Gap at charge neutrality in the continuum model of graphene twisted by 0.9°, with a sublattice mass

Write wave vectors in the basis of two unit moiré reciprocal vectors, the second 60° anticlockwise of the first, so that G has integer entries and K = (1/3, 1/3). In one valley and in meV, layer 1 has 270 σ·p + 10 σz with p = k + G + K, and layer 2 has 270 σ·p + 15 σz with p = k + G − K. Tunnelling from 2 to 1 is T = Σ (40 + 110 σ·n) exp(iq·r), over q = (−1/3, −1/3), (2/3, −1/3), (−1/3, 2/3), where n is q's direction turned anticlockwise by 90°. Number the bands in order as …, −1, 1, …, continuing from the bare cones. Bound Δ = min E₁(k) − max E₋₁(k).

Bounds, including those on ‖W‖ and |k| below, are rounded outwards (lower ones down, upper ones up). Percentages and bounds on Δ come from the printed numbers.

T is 40 times one sum of three phases on its diagonal, and 110 times two others off it, and the three sums' squared sizes add up to 9. So W, which is all of H but the kinetic term, has ‖W‖ ≤ 3√(40² + 110²) + 15 ≤ 367.

H has no lowest level, so a truncated matrix A gives no bound by itself. In the window |E| < 29, and for |k| ≤ 0.578, an omitted wave keeps a margin d = 270(|G ± K| − 0.578) − 367 − 29. If every d is positive, the omitted block of H − E has an inverse between ±1/d, even while W is being switched on. So by the Schur complement, with N states kept, bands −1 and 1 lie between levels N/2 and N/2 + 1 of A − R and the same levels of A + R, where R = Σ W|p⟩⟨p|W/d over the omitted states. A bound counts only if it falls inside the window. Where a coarse search puts the edges:

states | least d | E₋₁ at K, in A | certified | E₁ at K, in A | certified
24 | 270(√(7/3) − 0.578) − 396 ≈ −140 | −9.84 | no bound | 9.84 | no bound
48 | 270(√(13/3) − 0.578) − 396 ≈ 10 | −9.26 | not both in the window | 9.26 | not both in the window
108 | 270(√(25/3) − 0.578) − 396 ≈ 227 | −9.06 | [−9.17, −8.96] | 9.06 | [8.96, 9.17]
168 | 270(√(37/3) − 0.578) − 396 ≈ 396 | −9.062 | [−9.064, −9.059] | 9.062 | [9.059, 9.064]

In A, E₋₁ is too low with 24 or 48 states, and E₁ is too high with 24 or 48 states. Threefold rotations leave 1/3 of the zone, a polygon with corners Γ = (0, 0), M′ = (1/2, −1/2), M = (0, 1/2), K′ = (2/3, −1/3) and K = (1/3, 1/3).

k | bare cones | E₋₁ | E₁
Γ | −156, 156 | [−24.7, −24.6] | [24.6, 24.7]
M′ | −78, 78 | [−11.8, −11.7] | [11.7, 11.8]
K | 0, 0 | [−9.1, −9.0] | [9.0, 9.1]
K′ | 0, 0 | [−9.4, −9.3] | [9.3, 9.4]

A is affine in k. On a triangle, the top Ritz value of A + R in the centre's states up to band −1 is convex, and so greatest at a corner. Six triangles give E₋₁ ≤ 4.7:

corners | top Ritz value there
Γ, M, K | 1.7, −5.3, 4.7
Γ, (1/3, −1/6), (1/6, 1/6) | −15.5, −7.0, −6.9
Γ, M′, K′ | 1.7, −5.4, 4.3
(1/6, 1/6), (1/3, −1/6), K | −11.0, −0.6, 2.9
(1/3, −1/6), (1/2, 0), K | −0.1, −10.0, 2.9
(1/3, −1/6), K′, (1/2, 0) | −7.0, −3.8, −6.3

For E₁, add to A − R a large multiple of the projector on the centre's states up to band −1. By its rank, the least eigenvalue is still at most the level that bounds E₁. That is concave, and so least at a corner. Six triangles give E₁ ≥ −6.7:

corners | least eigenvalue there
Γ, M, K | −6.7, 3.4, −3.0
Γ, (1/3, −1/6), (1/6, 1/6) | 17.5, 5.9, 5.8
Γ, M′, K′ | −6.6, 3.4, −2.6
(1/6, 1/6), (1/3, −1/6), K | 11.6, 0.6, −4.8
(1/3, −1/6), (1/2, 0), K | 2.3, 10.1, −4.6
(1/3, −1/6), K′, (1/2, 0) | 8.5, 3.1, 6.8

Conversely, E₋₁ ≥ −9.064 at K and E₁ ≤ 9.064 there too, so Δ ≤ 18.128. The slack is the distance to that, as a share of its size. Now bisect the worst cell repeatedly, each half keeping its parent's bound if that is better.

triangles | max E₋₁ ≤ | min E₁ ≥ | Δ ≥ | slack | time
6 + 6 | 4.7 | −6.7 | −11.4 | 163% | 0.5 s
24 + 24 | −5.5 | 5.4 | 10.9 | 40% | 2.4 s
100 + 100 | −9.030 | 9.032 | 18.062 | 0.36% | 11 s

So 18.062 ≤ Δ ≤ 18.128 meV. Discarding the cells whose bounds rule them out puts the minimum within 0.15 of K, up to symmetry.